Bounds on the spin states of a ligand-bridged chain of ions of spin 1, 1/2 and 1, with a hole

The cluster has seven orbitals and eight electrons, with model parameters in eV:
- ions A and C: orbitals d₁ and d₂ at ε = −3.8; U = 4, J = 0.6
- ligands L and M: orbital p at ε = −4; U = 4
- ion B: orbital d₁ at ε = −1; U = 4
Each atom has Σ εᵢnᵢ + U Σ nᵢ↑nᵢ↓, plus Kanamori's (U − 5J/2)nᵢnⱼ − 2J Sᵢ·Sⱼ + J(c†ᵢ↑c†ᵢ↓cⱼ↓cⱼ↑ + h.c.) for each pair of its orbitals. The hopping −t Σσ (c†ᵢσ cⱼσ + h.c.) has t = 1.5 for A(d₁)–L(p), B(d₁)–L(p), B(d₁)–M(p) and C(d₁)–M(p).

E(S) is this finite model's lowest energy with total spin S, measured from −19.8 eV, the rounded minimum without hopping. Which spin is lowest, and how much of the Hilbert space does a proof need?

Bounds are rounded outwards (lower ones down, upper ones up, after a tiny safety margin that can shift even round values). Differences and percentages come from the printed numbers.

Write n(s) for an atom with n electrons and spin s. The atomic multiplets used below are
- A and C: 1(1/2) at −3.8; 2(1) at −5.4; 2(0) at −4.2; 3(1/2) at −2.4
- L and M: 0(0) at 0; 1(1/2) at −4; 2(0) at −4
- B: 0(0) at 0; 1(1/2) at −1; 2(0) at 2

Sort the states of spin S into classes by the multiplet on each atom, merging classes that differ by a symmetry of the bond pattern. If a state's parts have lengths xₖ, then ⟨H⟩ ≥ Σ fₖxₖ² − 2Σ τₖₗxₖxₗ, where fₖ is class k's atomic energy and τₖₗ, for l < k, is the norm of the hopping between two classes. So this comparison matrix's lowest eigenvalue bounds E(S) from below. H also conserves the parity of the electron count in each of {A(d₁), L(p), B(d₁), M(p), C(d₁)}, A(d₂) and C(d₂), so each parity sector can have its own matrix, and E(S) is at least the least of their bounds. Numerically a lowest state lies in (even, odd, odd) for S = 0 and 3. There the matrix has 42 classes for S = 0 and three classes for S = 3, of which the table lists the main ones.

class | A L B M C | f | τ to earlier rows, S = 0 | τ to earlier rows, S = 3 | x² at the bound, S = 0 | true weight
1 | 2(1) 2(0) 1(1/2) 1(1/2) 2(1) | 0 | – | – | 0.392 | 0.438
2 | 2(1) 2(0) 0(0) 2(0) 2(1) | 1 | 3.00 to 1 | no such state | 0.143 | 0.170
3 | 2(1) 1(1/2) 1(1/2) 2(0) 2(0) | 1.2 | – | no such state | 0.017 | 0.002
4 | 2(1) 2(0) 1(1/2) 1(1/2) 2(0) | 1.2 | – | no such state | 0.012 | 0.011
5 | 2(1) 2(0) 1(1/2) 2(0) 1(1/2) | 1.6 | 1.84 to 1, 1.06 to 4 | no such state | 0.072 | 0.070
6 | 2(1) 1(1/2) 2(0) 1(1/2) 2(1) | 3 | 2.12 to 1 | 2.12 to 1 | 0.061 | 0.069
7 | 3(1/2) 1(1/2) 1(1/2) 1(1/2) 2(1) | 3 | 1.50 to 1, 1.50 to 3 | 1.50 to 1 | 0.101 | 0.077
8 | 3(1/2) 1(1/2) 0(0) 2(0) 2(1) | 4 | 2.12 to 2, 2.12 to 7 | no such state | 0.040 | 0.041
9 | 3(1/2) 2(0) 0(0) 1(1/2) 2(1) | 4 | 2.12 to 7 | no such state | 0.009 | 0.006
10 | 2(1) 1(1/2) 2(0) 2(0) 1(1/2) | 4.6 | 1.50 to 5, 2.60 to 6 | no such state | 0.018 | 0.020
11 | 3(1/2) 1(1/2) 1(1/2) 2(0) 1(1/2) | 4.6 | 1.50 to 5, 1.84 to 7 | no such state | 0.023 | 0.015
12 | 2(1) 2(0) 2(0) 0(0) 2(1) | 7 | 2.12 to 1 | no such state | 0.016 | 0.017
13 | 3(1/2) 0(0) 1(1/2) 2(0) 2(1) | 7 | 1.84 to 1, 1.06 to 4, 1.50 to 8 | no such state | 0.024 | 0.021
14 | 3(1/2) 0(0) 2(0) 1(1/2) 2(1) | 10 | 2.60 to 6, 2.12 to 7, 1.50 to 13 | no such state | 0.014 | 0.011
the rest | … | … | … | … | 0.058 | 0.032

With their entries unrounded, the whole matrices' lowest eigenvalues are at least −5.084 and −1.501. Next, keep all states below a cut in f. Alone they give an upper bound. Keeping their coupling to the rest, whose own block is replaced by floors from its comparison matrix, gives a lower bound. For S = 0 the cuts keep 4, 37, 196, 305 and 453 of 490 states. The last row is a verified diagonalization, and the others took 3.6 s in all.

method | E(0) | E(1) | E(2) | E(3)
classes by charge alone | ≥ −5.779 | ≥ −5.692 | ≥ −5.289 | ≥ −1.501
classes by multiplet | ≥ −5.318 | ≥ −5.582 | ≥ −4.980 | ≥ −1.501
classes by multiplet and parity | ≥ −5.084 | ≥ −5.252 | ≥ −4.867 | ≥ −1.501
cut at 1 eV | [−5.084, 0.001] | [−5.252, 0.001] | [−4.867, 0.001] | [−1.501, 0.001]
cut at 3 eV | [−5.084, −2.748] | [−5.252, −2.748] | [−4.867, −2.748] | [−1.501, 0.001]
cut at 6 eV | [−4.763, −3.886] | [−4.663, −3.871] | [−4.363, −3.839] | [−1.501, −1.499]
cut at 10 eV | [−4.565, −4.298] | [−4.525, −4.281] | [−4.360, −4.239] | [−1.501, −1.499]
cut at 16 eV | [−4.526, −4.515] | [−4.486, −4.476] | [−4.360, −4.359] | [−1.501, −1.499]
all states | [−4.5260, −4.5259] | [−4.4857, −4.4856] | [−4.3599, −4.3598] | [−1.5001, −1.4999]

For S = 0 the multiplet bound in the sector shown misses the last row's upper end by 0.5581 eV, or 12% of |E(0)|, which measures the gain from hopping. Making the true state's couplings between classes all negative changes nothing, so the slack comes from its parts not attaining the norms and floors. The ground state is a singlet, and the triplet is 40.2 to 40.4 meV higher. Given its upper bound, the rows down to the cut at 10 eV already exclude the other spins shown. Comparing the bounds by multiplet and parity with each other would wrongly favour S = 1.

With every hopping scaled, the bound by multiplet and parity and a numerical eigenvector give these brackets.

factor | E(0) | E(1) | E(2) | E(3) | width/|E(0)|
0.25 | [−0.658, −0.593] | [−0.660, −0.592] | [−0.655, −0.590] | [−0.13459, −0.13458] | 11%
0.5 | [−1.899, −1.707] | [−1.923, −1.701] | [−1.873, −1.688] | [−0.48432, −0.48431] | 11%
1.5 | [−8.817, −7.841] | [−9.136, −7.774] | [−8.210, −7.326] | [−2.67583, −2.67582] | 12%
2 | [−12.825, −11.454] | [−13.258, −11.392] | [−11.710, −10.434] | [−3.90833, −3.90832] | 12%